The 4fσ level of PO²²⁺ at R = 0.8 bohr

An electron in ℝ³ has H = −½Δ − 15/r_A − 8/r_B in atomic units, with A and B fixed 0.8 apart. In ξ = (r_A+r_B)/0.8 and η = (r_B−r_A)/0.8, 4fσ has axial angular momentum m = 0, no node in ξ and 3 nodes in η. We enclose the 4fσ eigenvalue E.

Bounds are rounded outwards (lower ones down, upper ones up). Gaps and percentages come from the printed numbers, unless stated otherwise.

At R = 0 the level is the 4f state of charge 23, at −529/32. 1sσ, 2pσ, 3dσ and 4fσ never cross, so at large R they end at −225/2 (n = 1 on A), −32 (n = 1 on B), −225/8 (n = 2 on A) and −25/2 (n = 3 on A), 4fσ with parabolic numbers n₁ = 0, n₂ = 2.

With E = −(25/8)p², 2r_Ar_B(H−E) splits into
X = −∂(ξ²−1)∂ + p²(ξ²−1) − 18.4ξ on ξ > 1 and Y = −∂(1−η²)∂ + p²(1−η²) − 5.6η on |η| < 1.
Let α be X's lowest eigenvalue, and β Y's fourth. Both grow with p, and they cancel at the p of 4fσ. So any p and λ with α ≥ λ ≥ −β prove E ≥ −(25/8)p², and the reverse inequalities prove the reverse.

For a lower bound take p = 2.72 and λ = −16.05, and put ν = 18.4/2p = 115/34 and x = 5.44(ξ−1). Expand in Laguerre functions, f = e^(−x/2) Σ cₖLₖ(x). X is the diagonal 10.88(k+1/2) − ν(ν−1) − 18.4, plus D†D with D = x d/dx + x/2 − 81/34. D†D is a sum of squares that link neighbouring k. Dropping the squares that reach k ≥ 3 can only lower X + 16.05. It leaves a diagonal tail ≥ 27.6 and this form, exact in the proof and rounded here:
−4.968c₀² + 5.912c₁² + 16.79c₂² + (2.382c₀ + c₁)² + (1.382c₁ + 2c₂)².
Gaussian elimination, here and below on the exact form, gives the pivots 0.708 (c₀), 0.803 (c₁), 11.3 (c₂). Each negative one counts an eigenvalue under λ, and with no negative pivot, α ≥ −16.05.

On series Σ (2l+1)uₗPₗ(η) of Legendre polynomials, Y − 16.05 has the form Σ [(2l+1)(l²+l−21.65)uₗ² + 5.6(l+1)(uₗ−uₗ₊₁)² + 7.3984(l+1)(l+2)(uₗ−uₗ₊₂)²/(2l+3)]. Dropping the squares that reach l ≥ 9 leaves a tail ≥ 68.35 and this symmetric 9×9 band matrix:
l | diagonal | to l+1 | to l+2 | pivot
0 | −11.12 | −5.6 | −4.932 | −11.1
1 | −33.27 | −11.2 | −8.878 | −30.5
2 | −32.63 | −16.8 | −12.68 | −28.0
3 | −3.031 | −22.4 | −16.44 | 6.83
4 | 68.41 | −28 | −20.18 | 37.0
5 | 193.8 | −33.6 | −23.90 | 35.3
6 | 385.1 | −39.2 | −27.62 | 236
7 | 623.2 | −44.8 | – | 575
8 | 928.4 | – | – | 920
With 3 negative pivots, β ≥ 16.05 and E ≥ −(25/8)(2.72)² ≥ −23.12.

For an upper bound keep every square, but set the coefficients with k ≥ 3 or l ≥ 9 to zero, which can only raise α and β. At p = 2.7, λ = −16.05 and ν = 92/27, X + 16.05 gives
−5.153c₀² + 5.647c₁² + 16.45c₂² + (2.407c₀ + c₁)² + (1.407c₁ + 2c₂)² + (0.4074c₂)²,
which is about −0.38 at (c₀, c₁, c₂) = (4, −1, 0), so α < −16.05. Y − 16.05 gives Σ [(2l+1)(l²+l−21.65)uₗ² + 5.6(l+1)(uₗ−uₗ₊₁)² + 7.29(l+1)(l+2)(uₗ−uₗ₊₂)²/(2l+3)]:
l | diagonal | to l+1 | to l+2 | pivot
0 | −11.19 | −5.6 | −4.86 | −11.2
1 | −33.40 | −11.2 | −8.748 | −30.6
2 | −32.89 | −16.8 | −12.50 | −28.3
3 | −3.402 | −22.4 | −16.2 | 6.33
4 | 67.93 | −28 | −19.88 | 32.6
5 | 193.2 | −33.6 | −23.55 | 4.77
6 | 384.4 | −39.2 | −27.22 | −834
7 | 653.7 | −44.8 | – | 743
8 | 1013 | – | – | 1012
With 4 negative pivots, β < 16.05 and E < −22.78.

Keeping N Laguerre and L Legendre terms, and tuning p, gives these bounds on E. The spreads are the distances between the two bounds on α, and on β, at the true p.
N | L | α spread | β spread | lower | upper | gap/(−E) | time
0 | 0 | – | – | −126 | none | – | 6 ms
2 | 5 | 0.2 | 2 | −27.4 | −22.1 | 23% | 8 ms
2 | 7 | 0.2 | 0.05 | −23.37 | −22.88 | 2.1% | 7 ms
3 | 9 | 0.0002 | 0.0001 | −22.95274 | −22.95191 | 0.0036% | 7 ms
4 | 11 | 5×10⁻⁷ | 1×10⁻⁷ | −22.9520495 | −22.9520480 | 6.5×10⁻⁶% | 8 ms
The first row, with no squares, solves 2p + 9.2/p − 84.64/p² = 12. With long cuts but one whole group of squares omitted, the bound is −45.2 without p²(1−η²) (97% too low), −39.9 without 5.6(1−η) (74% too low) and −31.5 without D†D (37% too low).

Uncertified, the eigenfunctions of X and Y for 4fσ have ⟨ξ⟩ = 1.319, ⟨ξ²⟩ = 1.826, ⟨η⟩ = −0.099 and ⟨η²⟩ = 0.461. So ⟨1/r_A⟩ = (5/2)(1.319 − 0.099)/(1.826 − 0.461) = 2.23, ⟨1/r_B⟩ = (5/2)(1.319 + 0.099)/(1.826 − 0.461) = 2.60. Their unrounded values give ⟨−½Δ⟩ = 31.3 and, by the virial theorem, dE/dR = −10.

Going through the united atom's n = 4 shell, cuts that reach a gap of 0.01% before rounding give:
level | ξ, η nodes | p | N | L | E
4sσ | 3, 0 | 1.9 | 5 | 6 | [−11.278, −11.276]
4pσ | 2, 1 | 2.1 | 5 | 7 | [−13.443, −13.442]
4pπ | 2, 0 | 2.0 | 5 | 6 | [−12.024, −12.023]
4dσ | 1, 2 | 2.5 | 4 | 8 | [−19.423, −19.422]
4dπ | 1, 1 | 2.2 | 4 | 7 | [−14.878, −14.877]
4dδ | 1, 0 | 2.0 | 4 | 5 | [−12.966, −12.964]
4fσ | 0, 3 | 2.7 | 3 | 9 | [−22.953, −22.951]
4fπ | 0, 2 | 2.4 | 3 | 8 | [−18.354, −18.352]
4fδ | 0, 1 | 2.2 | 3 | 6 | [−15.598, −15.596]
4fφ | 0, 0 | 2.1 | 3 | 5 | [−13.902, −13.901]
This proves 4fσ < 4dσ < 4fπ < 4fδ < 4dπ < 4fφ < 4pσ < 4dδ < 4pπ < 4sσ.